Ten s and d bosons between the U(5), O(6) and SU(3) limits: the lowest L = 6 level

In the interacting boson model of a nucleus, ten bosons occupy one s and five d states. With n_d the number of d bosons, d̃_m = (−1)^m d_(−m) and T_k = [d† × d̃] coupled to rank k,
H = −Q·Q + 2 T₃·T₃, Q = d†s + s†d̃ − 0.2 (√7/2) T₂,
in units of the quadrupole strength. Bound E, the lowest energy with angular momentum L = 6.

After allowing for any numerical error, bounds are rounded outwards (lower ones down, upper ones up), and gaps come from the printed numbers. In the pair matrices, diagonal elements are rounded down, and the others away from zero.

Q = 0.8 Q′ + 0.2 Q″ mixes generators of O(6) and SU(3), so Q·Q = 0.8 Q′·Q′ + 0.2 Q″·Q″ − 0.28 T₂·T₂. In the labels σ of O(6) and τ of O(5), Q′·Q′ = σ(σ + 4) − τ(τ + 3), while Q″·Q″ = C/2 − 3L(L + 1)/8 with the SU(3) Casimir C = λ² + μ² + λμ + 3λ + 3μ, and T₂·T₂ = [4n_d(n_d + 5) − 4τ(τ + 3) + L(L + 1)]/14. Also T₃·T₃ = τ(τ + 3)/2 − L(L + 1)/10. So at L = 6, H = f − 0.8 σ(σ + 4) − 0.1 C, with f = 0.4 n_d + 0.08 n_d² + 1.72 τ(τ + 3) − 4.41, and E is at least the sum of the parts' minima. This L allows τ = 3, 4, 5, 6, 7, … with n_d = τ, τ + 2, …, and f is least at n_d = 3, τ = 3. With σ ≤ 10 and C ≤ 20·23 (at λ = 20, μ = 0), E ≥ 28.47 − 112 − 46 ≥ −129.53. The first two parts both conserve τ, and together are tridiagonal in n_d, since σ(σ + 4) = 10·14 − P†P with P = d̃·d̃ − s². At τ = 3 the diagonal is (−49.93, −47.85, −32.33, −3.37) and the off-diagonal −0.8·(√924, √1040, √540), with no eigenvalue below −81.48. Next, τ = 4 has none below −63.75, τ = 5 none below −42.43 and τ = 6 none below −17.48, nor do the remaining τ. So E ≥ −81.48 − 46 ≥ −127.48.

H is also a sum over 45 pairs, once one-body terms are shared among 9 partners. On the pair states (s², d²) of spin 0, (sd, d²) of spin 2 and d² of spin 4, the pair Hamiltonian, rounded so that its lowest eigenvalues can only fall, is [−1.1112, −4.4722; −4.4722, −5.3556], [−2.3634, 0.7484; 0.7484, 3.6144] and 0.7444, with lowest eigenvalues ≥ −8.1836, −2.4557 and 0.7444. So E ≥ 45·(−8.1836) ≥ −368.27. Fixing ⟨L·L⟩ = 42 gives −187.07. That optimum is no state, since its unrounded moments give ⟨|d†s − s†d̃|²⟩ ≈ −97 and ⟨T₃·T₃⟩ ≈ −19.

Squares of one-body operators can't be negative, so they can be subtracted from H first, as can any multiple of L·L − 42, which vanishes in this sector. The best choice, rounded, is O₁†·O₁ + 2.8 T₃·T₃ + 0.28 (L·L − 42), with O₁ = −0.2 d†s + 0.3 s†d̃. The pair matrices become [−0.8943, −4.2039; −4.2039, 4.8413], [−2.8865, 0.7484; 0.7484, −0.1887] and −3.0587, with lowest eigenvalues ≥ −3.1155, −3.0803 and −3.0587. So E ≥ 45·(−3.1155) ≥ −140.20. Unrounded, the bound is −139.01. Reoptimized, it falls to −139.80 without the squares of rank 2 and −148.95 without T₃·T₃, while any other one kind can be left out to these digits.

The lowest L = 6 states of the three symmetry limits, and diagonalization (122 states), give upper bounds. The relaxations' moments are uncertified.
source | bound on E | ⟨n_d⟩ | ⟨n_d²⟩ | ⟨Q·Q⟩ | ⟨T₃·T₃⟩
U(5) vibrator | ≤ −70.72 | 3.00 | 9.00 | 80.33 | 4.80
O(6) γ-soft rotor | ≤ −113.26 | 4.91 | 26.18 | 122.86 | 4.80
SU(3) rotor | ≤ −100.38 | 6.68 | 46.75 | 119.78 | 9.70
diagonalization | ≤ −117.88 | 5.13 | 28.42 | 129.25 | 5.68
with squares (30 ms) | ≥ −139.01 | 4.93 | 30.90 | 139.01 | 0.00
pairs and L·L (20 ms) | ≥ −187.07 | 6.22 | 62.21 | 149.90 | −18.58
So −127.48 ≤ E ≤ −117.88, with the lower bound from the tridiagonal matrices. Relative to the quadrupole energy 129.25, the gaps are 9.0% for the separate Casimirs, 7.4% for the tridiagonal bound, 54% for pairs with ⟨L·L⟩ fixed and 16% with squares. Those last two fix only the mean of L·L, and mixing 1/10 of the true L = 20 level into the L = 0 one meets that at the energy (1/10)·33.50 + (9/10)·(−144.33) ≈ −126.55, which no positivity condition could exclude.

Two lower bounds and the upper bound, for even L up to 8:
L | tridiagonal | with squares | E ≤
0 | −154.89 | −150.47 | −144.33
2 | −148.46 | −148.88 | −138.89
4 | −139.33 | −145.10 | −129.85
6 | −127.48 | −139.01 | −117.88
8 | −112.90 | −130.09 | −103.31
E(2) − E(0) lies between −4.13 and 11.58, so these bounds don't order the two.